Density-matrix bounds for HAsAsH as the As1–As2 bond stretches, (8e, 8o)

The model geometry is planar C2h, with these bond lengths in Å: As1–As2 2.24; As1–H1, As2–H2 1.53. Angle: H1–As1–As2 93°. Dihedral: H1–As1–As2–H2 180°. From there As1–As2 is set to r = 1.9, 2.24, 2.7, 3.2, 3.8, 4.5 and 5.6 Å, the pieces moving rigidly. At each point H is the Coulomb Hamiltonian of 8 electrons in the 8 natural orbitals of a ¹Ag CASSCF/cc-pVDZ solution, with 30 inner orbitals (11 ag, 4 bg, 4 au, 11 bu) kept full. This finite model is defined by its integrals in double precision, and its lower bounds say nothing about the continuum.

Orbitals at 2.24 Å (C2h labels; main atomic weights):
1 (bu): mixed; As 4p 54%, H 1s 42%
2 (ag): σ(As–As, As–H); As 4p 71%, H 1s 28%
3 (ag): σ(As1–As2); As 4p 71%, H 1s 27%
4 (au): π(As1–As2); As 4p 99%
5 (bg): π*(As1–As2); As 4p 99%
6 (bu): σ*(As1–As2); As 4p 75%, H 1s 22%
7 (bu): σ*(As–As, As–H); As 4p 43%, H 1s 32%
8 (ag): mixed; As 4p 50%, H 1s 40%

E(r) is H's lowest singlet eigenvalue, in millihartree (mEh) from −4469.488 hartree. The correlation energy will mean its depth below the restricted Hartree–Fock solution of H that is reached from Φ, the closed-shell determinant of these orbitals with most weight in that state. How do the lower bounds hold up along this path, and do MP2 or coupled cluster fall below them?

Energy bounds are rounded outwards (lower ones down, upper ones up), and MP2, CCSD and CCSD(T) energies towards E. The bounds' gaps, and the percentages that follow, come from the printed numbers, and are rounded up where marked ≤.

⟨H⟩ is linear in the one- and two-electron density matrices (the moments), so its minimum under conditions that every state obeys is a lower bound, here certified in interval arithmetic. The minimizing moments are called the optimum. With annihilators a, occupations n = a†a and their total N, ⟨B†B⟩ ≥ 0 for any linear combination B of monomials aa (D), a†a† (Q) or a†a (G). For aaa (T1) or a†aa (T2), the three-electron terms cancel in ⟨B†B + BB†⟩ ≥ 0. The moments are spin-invariant, and obey the sum rules ⟨X(N − 8)⟩ = ⟨XS_z⟩ = 0 for X = 1 or a†a.

Full CI gives the trial state Ψ (¹Ag), which is numerically exact, so the gaps below are the lower bounds' own slack.
r | natural occupations | weight of Φ | correlation energy | E ≤
1.9 Å | 1.98 1.98 1.96 1.94 0.06 0.04 0.02 0.02 | 0.93 | 65.7 | −2.687
2.24 Å | 1.97 1.97 1.96 1.87 0.13 0.04 0.03 0.03 | 0.89 | 83.2 | −82.800
2.7 Å | 1.97 1.97 1.91 1.67 0.33 0.09 0.03 0.03 | 0.78 | 118 | −62.166
3.2 Å | 1.97 1.97 1.73 1.35 0.65 0.27 0.03 0.03 | 0.56 | 169 | −27.713
3.8 Å | 1.97 1.97 1.40 1.10 0.90 0.60 0.03 0.03 | 0.34 | 236 | −10.786
4.5 Å | 1.97 1.97 1.17 1.03 0.97 0.83 0.03 0.03 | 0.23 | 294 | −6.331
5.6 Å | 1.97 1.97 1.04 1.00 1.00 0.96 0.03 0.03 | 0.19 | 344 | −5.318

Lower bounds, with each gap as a share of the correlation energy:
r | DQ | DQG | DQG+T1 | DQG+T1+T2
1.9 Å | −277 (418%) | −9.96 (11%) | −4.260 (2.4%) | −2.825 (0.21%)
2.24 Å | −691 (731%) | −90.44 (9.2%) | −84.722 (2.3%) | −83.053 (0.30%)
2.7 Å | −1067 (852%) | −71.05 (7.5%) | −64.51 (2.0%) | −62.716 (0.47%)
3.2 Å | −1322 (766%) | −34.86 (4.2%) | −29.341 (0.96%) | −28.159 (0.26%)
3.8 Å | −1548 (651%) | −16.16 (2.3%) | −11.434 (0.27%) | −10.866 (0.034%)
4.5 Å | −1754 (594%) | −9.34 (1.0%) | −6.659 (0.11%) | −6.342 (0.0037%)
5.6 Å | −1989 (577%) | −7.45 (0.62%) | −5.526 (0.060%) | −5.319 (≤ 0.00030%)
mean seconds | 0.05 | 0.1 | 0.2 | 1.4

Next is the DQG optimum, uncertified. An eigenvalue is the least value of a condition's mean square over B with coefficients of norm 1 (– if above −10⁻⁵).
r | DQG gap | largest difference from Ψ's occupations | T1 eigenvalue | T2 eigenvalue | gap closed by T1
1.9 Å | 7.273 | 0.0087 | −0.0074 | −0.012 | 78%
2.24 Å | 7.64 | 0.014 | −0.0085 | −0.014 | 75%
2.7 Å | 8.884 | 0.011 | −0.016 | −0.027 | 74%
3.2 Å | 7.147 | 0.011 | −0.021 | −0.032 | 77%
3.8 Å | 5.374 | 0.054 | −0.055 | −0.090 | 88%
4.5 Å | 3.009 | 0.048 | −0.062 | −0.11 | 89%
5.6 Å | 2.132 | 0.018 | −0.064 | −0.11 | 90%

At 2.24 Å, Ψ has the leading weights |22220000⟩ 0.891, |22202000⟩ 0.054, |22111100⟩ 0.0072 (digits are occupations of that point's natural orbitals, in order). The DQG optimum violates T1, for example on orbitals 4 [π(As1–As2)], 5 [π*(As1–As2)] and 7 [σ*(As–As, As–H)]. Take B₁ = a₇↓a₇↑a₄↑ and B₂ = a₅↓a₅↑a₄↑ (braces are anticommutators).
rounded mean of | Ψ | DQG
{B₁†, B₁} = n₄↑n₇↑n₇↓ + (1−n₄↑)(1−n₇↑)(1−n₇↓) = 1 − n₄↑ − n₇↑ − n₇↓ + n₄↑n₇↑ + n₄↑n₇↓ + n₇↑n₇↓ | 0.0659 | 0.0696
{B₂†, B₂} = n₄↑n₅↑n₅↓ + (1−n₄↑)(1−n₅↑)(1−n₅↓) | 0.0007 | −0.0002
{B₁†, B₂} = [n₄↑ + (1−n₄↑)]a†₇↑a†₇↓a₅↓a₅↑ = a†₇↑a†₇↓a₅↓a₅↑ | 0.0036 | 0.0130
The last column's −0.0002 for B₂ is already impossible, and the cross term makes it worse. For B = B₁ − 4B₂, ⟨B†B + BB†⟩ = 0.0696 − 16×0.0002 − 8×0.0130 = −0.0376, against 0.0483 in Ψ. Alone, this 2×2 block gives E ≥ −90.41, closing 0.4% of the gap.

That optimum also violates T2, for example on orbitals 2 [σ(As–As, As–H)], 3 [σ(As1–As2)], 6 [σ*(As1–As2)] and 7 [σ*(As–As, As–H)]. Take B₁ = a†₇↓a₆↑a₂↑ and B₂ = a†₇↓a₇↑a₃↑.
rounded mean of | Ψ | DQG
{B₁†, B₁} = n₂↑n₆↑(1−n₇↓) + (1−n₂↑)(1−n₆↑)n₇↓ = n₇↓ + n₂↑n₆↑ − n₂↑n₇↓ − n₆↑n₇↓ | 0.0148 | 0.0155
{B₂†, B₂} = n₃↑n₇↑(1−n₇↓) + (1−n₃↑)(1−n₇↑)n₇↓ | 0.0086 | 0.0013
{B₁†, B₂} = [(1−n₇↓) + n₇↓]a†₂↑a†₆↑a₇↑a₃↑ = a†₂↑a†₆↑a₇↑a₃↑ | −0.0069 | −0.0075
In the last column the cross term's size exceeds the Cauchy–Schwarz limit √(0.0155×0.0013) = 0.0045. For B = B₁ + 2B₂, ⟨B†B + BB†⟩ = 0.0155 + 4×0.0013 − 4×0.0075 = −0.0093, against 0.0216 in Ψ. Alone, this 2×2 block gives E ≥ −90.42, closing 0.3% of the gap.

At 2.7 Å, where the DQG gap is largest in mEh, Ψ has the leading weights |22220000⟩ 0.776, |22202000⟩ 0.135, |22111100⟩ 0.028. The DQG optimum violates T2, for example on orbitals 3 [σ(As1–As2)], 4 [π(As1–As2)] and 6 [σ*(As1–As2)]. Take B₁ = a†₆↓a₆↑a₃↑ and B₂ = a†₄↓a₄↑a₃↑.
rounded mean of | Ψ | DQG
{B₁†, B₁} = n₃↑n₆↑(1−n₆↓) + (1−n₃↑)(1−n₆↑)n₆↓ = n₆↓ + n₃↑n₆↑ − n₃↑n₆↓ − n₆↑n₆↓ | 0.010 | 0.004
{B₂†, B₂} = n₃↑n₄↑(1−n₄↓) + (1−n₃↑)(1−n₄↑)n₄↓ | 0.003 | −0.002
{B₁†, B₂} = [n₃↑ + (1−n₃↑)]a†₄↓a†₆↑a₆↓a₄↑ = a†₄↓a†₆↑a₆↓a₄↑ | 0.004 | 0.008
The last column's −0.002 for B₂ is already impossible, and the cross term makes it worse. For B = B₁ − B₂, ⟨B†B + BB†⟩ = 0.004 − 0.002 − 2×0.008 = −0.014, against 0.005 in Ψ. Alone, this 2×2 block gives E ≥ −70.83, closing 2.5% of the gap.

That optimum also violates T1, for example on orbitals 3 [σ(As1–As2)], 4 [π(As1–As2)], 5 [π*(As1–As2)] and 6 [σ*(As1–As2)]. Take B₁ = a₅↓a₄↑a₃↑ and B₂ = a₆↑a₃↓a₃↑.
rounded mean of | Ψ | DQG
{B₁†, B₁} = n₃↑n₄↑n₅↓ + (1−n₃↑)(1−n₄↑)(1−n₅↓) = 1 − n₃↑ − n₄↑ − n₅↓ + n₃↑n₄↑ + n₃↑n₅↓ + n₄↑n₅↓ | 0.002 | 0.000
{B₂†, B₂} = n₃↑n₃↓n₆↑ + (1−n₃↑)(1−n₃↓)(1−n₆↑) | 0.001 | 0.000
{B₁†, B₂} = [n₃↑ + (1−n₃↑)]a†₄↑a†₅↓a₆↑a₃↓ = a†₄↑a†₅↓a₆↑a₃↓ | −0.001 | −0.005
In the last column B₁ has a mean square of about zero, which by Cauchy–Schwarz leaves no room for such a cross term. For B = B₁ + B₂, ⟨B†B + BB†⟩ = 0.000 + 0.000 − 2×0.005 = −0.010, against 0.001 in Ψ. Alone, this 2×2 block gives E ≥ −70.85, closing 2.3% of the gap.

At 5.6 Å, Ψ has the leading weights |22111100⟩ 0.240, |22220000⟩ 0.191, |22202000⟩ 0.189. The DQG optimum violates T1, for example on orbitals 3 [σ(As1–As2)], 4 [π(As1–As2)], 5 [π*(As1–As2)] and 6 [σ*(As1–As2)]. Take B₁ = a₄↑a₃↓a₃↑ and B₂ = a₆↑a₅↓a₃↑.
rounded mean of | Ψ | DQG
{B₁†, B₁} = n₃↑n₃↓n₄↑ + (1−n₃↑)(1−n₃↓)(1−n₄↑) = 1 − n₃↑ − n₃↓ − n₄↑ + n₃↑n₃↓ + n₃↑n₄↑ + n₃↓n₄↑ | 0.375 | 0.498
{B₂†, B₂} = n₃↑n₅↓n₆↑ + (1−n₃↑)(1−n₅↓)(1−n₆↑) | 0.166 | 0.017
{B₁†, B₂} = [n₃↑ + (1−n₃↑)]a†₃↓a†₄↑a₆↑a₅↓ = a†₃↓a†₄↑a₆↑a₅↓ | −0.249 | −0.180
In the last column the cross term's size exceeds the Cauchy–Schwarz limit √(0.498×0.017) = 0.092. For B = B₁ + 2B₂, ⟨B†B + BB†⟩ = 0.498 + 4×0.017 − 4×0.180 = −0.154, against 0.043 in Ψ. Alone, this 2×2 block gains next to nothing.

MP2, CCSD (iterated from the CISD amplitudes) and CCSD(T) are floating-point values for the same H, on the restricted Hartree–Fock solution that Φ relaxes to. A value below a lower bound is marked with the first rung that shows it. A ? means that the printed bounds do not decide. Unmarked values lie above E.
r | HOMO–LUMO gap (hartree) | MP2 | CCSD | CCSD(T)
1.9 Å | 0.47 | 17.6 | −2.40 | −2.546
2.24 Å | 0.35 | −58.2 | −82.24 | −82.35
2.7 Å | 0.25 | −31.8 | −60.25 | −60.34
3.2 Å | 0.19 | 5.0 | −27.890 ? | −27.96 ?
3.8 Å | 0.15 | 7.9 | −24.0 < DQG | −24.0 < DQG
4.5 Å | 0.12 | −42.3 < DQG | −27.3 < DQG | −27.3 < DQG
5.6 Å | 0.09 | −192.1 < DQG | −29.3 < DQG | −29.3 < DQG
CCSD is below this H's exact energy at 3.8 Å, 4.5 Å and 5.6 Å, at 5.6 Å by at least −5.319 − (−29.3) = 23.981 mEh (7.0% of the correlation energy). CCSD(T) is below this H's exact energy at 3.8 Å, 4.5 Å and 5.6 Å, at 5.6 Å by at least −5.319 − (−29.3) = 23.981 mEh (7.0% of the correlation energy). MP2 is below this H's exact energy at 4.5 Å and 5.6 Å, at 5.6 Å by at least −5.319 − (−192.1) = 186.781 mEh (54% of the correlation energy).

One point's lower bound and another's upper bound enclose E(5.6 Å) − E(2.24 Å), which the trial energies put at 77.482.
conditions | at least | at most | width over that
DQG | −7.45 − (−82.800) = 75.35 | −5.318 − (−90.44) = 85.122 | 13%
DQG+T1 | −5.526 − (−82.800) = 77.274 | −5.318 − (−84.722) = 79.404 | 2.7%
DQG+T1+T2 | −5.319 − (−82.800) = 77.481 | −5.318 − (−83.053) = 77.735 | 0.33%
DQG proves that 2.24 Å is the lowest of these points in this orbital space, whereas DQ cannot rule out 1.9 Å, 2.7 Å, 3.2 Å, 3.8 Å, 4.5 Å or 5.6 Å.